Free energy of the repulsive lattice gas on the trilayer square lattice with two types of bond

The infinite trilayer square lattice has sites A, B and C in each cell (x,y). With a bare letter meaning cell 0, the bonds of type 1 are the translates of A–A(1,0), A–A(0,1), A–B, B–C, C–C(1,0) and C–C(0,1); those of type 2 are the translates of B–B(1,0) and B–B(0,1). Each site holds n = 0 or 1 particles. The Boltzmann weight has a factor (1/2)^(nᵢnⱼ) for each bond of type 1, (3/5)^(nᵢnⱼ) for each bond of type 2 and 2^nᵢ for each site. Z sums these weights on a box of N sites with free boundaries. Bound p = lim (ln Z)/N, which is −βf per site.

Bounds are rounded outwards (lower ones down, upper ones up). Gaps and percentages come from the printed numbers.

Give the states 0, 1 independent probabilities (7/11, 4/11) on every site. By Gibbs–Bogoliubov, p is at least any state's entropy plus its mean log weight, here 0.6555 + (32/121) ln(1/2) + 0.0882 ln(3/5) + (4/11) ln 2, so p ≥ 0.6791.

Order the sites by y, then x, then letter, and write the weight as a product of one factor W per site, which depends on that site and on a few earlier ones, its shield. Summing over the last site turns its W into a number R(shield), and so on backwards, so each site multiplies Z by between min R and max R. Moving a positive factor from some sites in one W to their translates in another leaves p unchanged, and can make R more even. Each site is numbered 0, and its shield 1, 2, … is the first k of its list, but always includes those before the semicolon, with which it interacts.
A: A(−1,0), A(0,−1); A(1,−1), B(−1,0), B(0,−1), B(1,−1), C(−1,0), A(2,−1), C(0,−1), C(1,−1)
B: A, B(−1,0), B(0,−1); C(−1,0), C(0,−1), B(1,−1), C(1,−1), A(1,−1), B(2,−1), C(2,−1)
C: B, C(−1,0), C(0,−1); C(1,−1), C(2,−1), B(1,−1), A, B(−1,0), B(2,−1), A(1,−1)

With nothing moved, only the sites that interact with site 0 matter.
A: W = (1/2)^(−n₀ + n₀n₁ + n₀n₂), so R(00) = 1 + 2 = 3, R(01) = R(10) = 2, R(11) = 1 + 1/2 = 3/2.
B: W = (1/2)^(−n₀ + n₀n₁) · (3/5)^(n₀n₂ + n₀n₃), so R(000) = 1 + 2 = 3, R(001) = R(010) = 1 + 6/5 = 11/5, R(011) = 1 + 18/25 = 43/25, R(100) = 2, R(101) = R(110) = 1 + 3/5 = 8/5, R(111) = 1 + 9/25 = 34/25.
C: W = (1/2)^(−n₀ + n₀n₁ + n₀n₂ + n₀n₃), so R(000) = 1 + 2 = 3, R(001) = R(010) = R(100) = 2, R(011) = R(101) = R(110) = 1 + 1/2 = 3/2, R(111) = 1 + 1/4 = 5/4.
Hence 3/2 × 34/25 × 5/4 ≤ e^(3p) ≤ 3 × 3 × 3, and 0.312 ≤ p ≤ 1.099.

At k = 2, move factors from 1 of A to 0 of A; 2 of A to 0 of A; 1 of B to 0 of A; 3 of B to 0 of B; 1 of C to 0 of B; 2 of C to 0 of C and 3 of C to 0 of C.
A: W = (1/2)^(−n₀ + n₀n₁ + n₀n₂) · (4/5)^(2n₀ − n₁ − n₂) · (7/9)^n₀, so R(00) = 1 + 224/225 = 449/225, R(01) = R(10) = 5/4 + 28/45 = 337/180, R(11) = 25/16 + 7/18 = 281/144.
B: W = (1/2)^(−n₀ + n₀n₁) · (3/5)^(n₀n₂ + n₀n₃) · (9/7)^(−n₀ + n₁ + n₃) · (4/5)^n₀, so R(000) = 2.244, R(001) = 2.246, R(010) = 1 + 0.747 = 1.747, R(011) = 1.862, R(100) = 2.086, R(101) = 1.653 + 0.617 = 2.270, R(110) = 1.766, R(111) = 2.023.
C: W = (1/2)^(−n₀ + n₀n₁ + n₀n₂ + n₀n₃) · (5/4)^(−2n₀ + n₁ + n₂ + n₃), so R(000) = 1 + 32/25 = 57/25, R(001) = R(010) = R(100) = 5/4 + 4/5 = 41/20, R(011) = R(101) = R(110) = 25/16 + 1/2 = 33/16, R(111) = 125/64 + 5/16 = 145/64.
Hence, rounding outwards, 337/180 × 1.746 × 41/20 ≤ e^(3p) ≤ 449/225 × 2.271 × 57/25, and 0.634 ≤ p ≤ 0.779.

Next, arbitrary moved factors are optimized for each side separately, the lower one by a local search. The upper bound is then the Markov entropy decomposition, which replaces the entropy per site by that of a site given its shield. Gaps are relative to Δ = p − 0.6080, the gain over uniformly random states, which is 0.103 at the midpoint of the best bounds.
k | shield states | p ≥ | p ≤ | gap/Δ | time
2 | 20 | 0.685 | 0.757 | 70% | 0.2 s
3 | 24 | 0.689 | 0.750 | 59% | 0.2 s
4 | 48 | 0.694 | 0.729 | 34% | 0.2 s
5 | 96 | 0.702 | 0.719 | 17% | 0.3 s
6 | 192 | 0.704 | 0.716 | 12% | 0.5 s
7 | 384 | 0.7061 | 0.7143 | 8.0% | 0.7 s
8 | 768 | 0.7077 | 0.7132 | 5.3% | 1 s
9 | 1,536 | 0.7089 | 0.7122 | 3.2% | 4 s
10 | 3,072 | 0.7094 | 0.7117 | 2.2% | 20 s

Adding B(0,−1) for A, C(0,−1) for B and C(2,−1) for C at k = 5 divides the gap by 2.1, while adding A(1,−1) for A at k = 3 removes 15% of it. The Bethe approximation, 0.7092, lies 0.19% of Δ below the best lower bound. At k = 7, the upper bound is 1.099 with nothing moved, 0.7570 with one-site factors, 0.7159 with pairs and 0.7143 with triples, as with all factors.

The local distribution that attains the k = 10 upper bound has, uncertified, ⟨nᵢnⱼ⟩ = 0.098 on type 1, ⟨nᵢnⱼ⟩ = 0.106 on type 2 and ⟨nᵢ⟩ = 0.375, against 0.132, 0.132 and 0.364 in the product state. With the weight 2^(nᵢ) changed to w^(nᵢ), the bounds on p are these.
w | product state ≥ | k = 7 ≥ | k = 7 ≤
5/4 | 0.522 | 0.5451 | 0.5506
3/2 | 0.579 | 0.6044 | 0.6109
5/3 | 0.614 | 0.6405 | 0.6476
2 | 0.679 | 0.7061 | 0.7143
5/2 | 0.763 | 0.7920 | 0.8014
3 | 0.837 | 0.866 | 0.878
5 | 1.066 | 1.098 | 1.111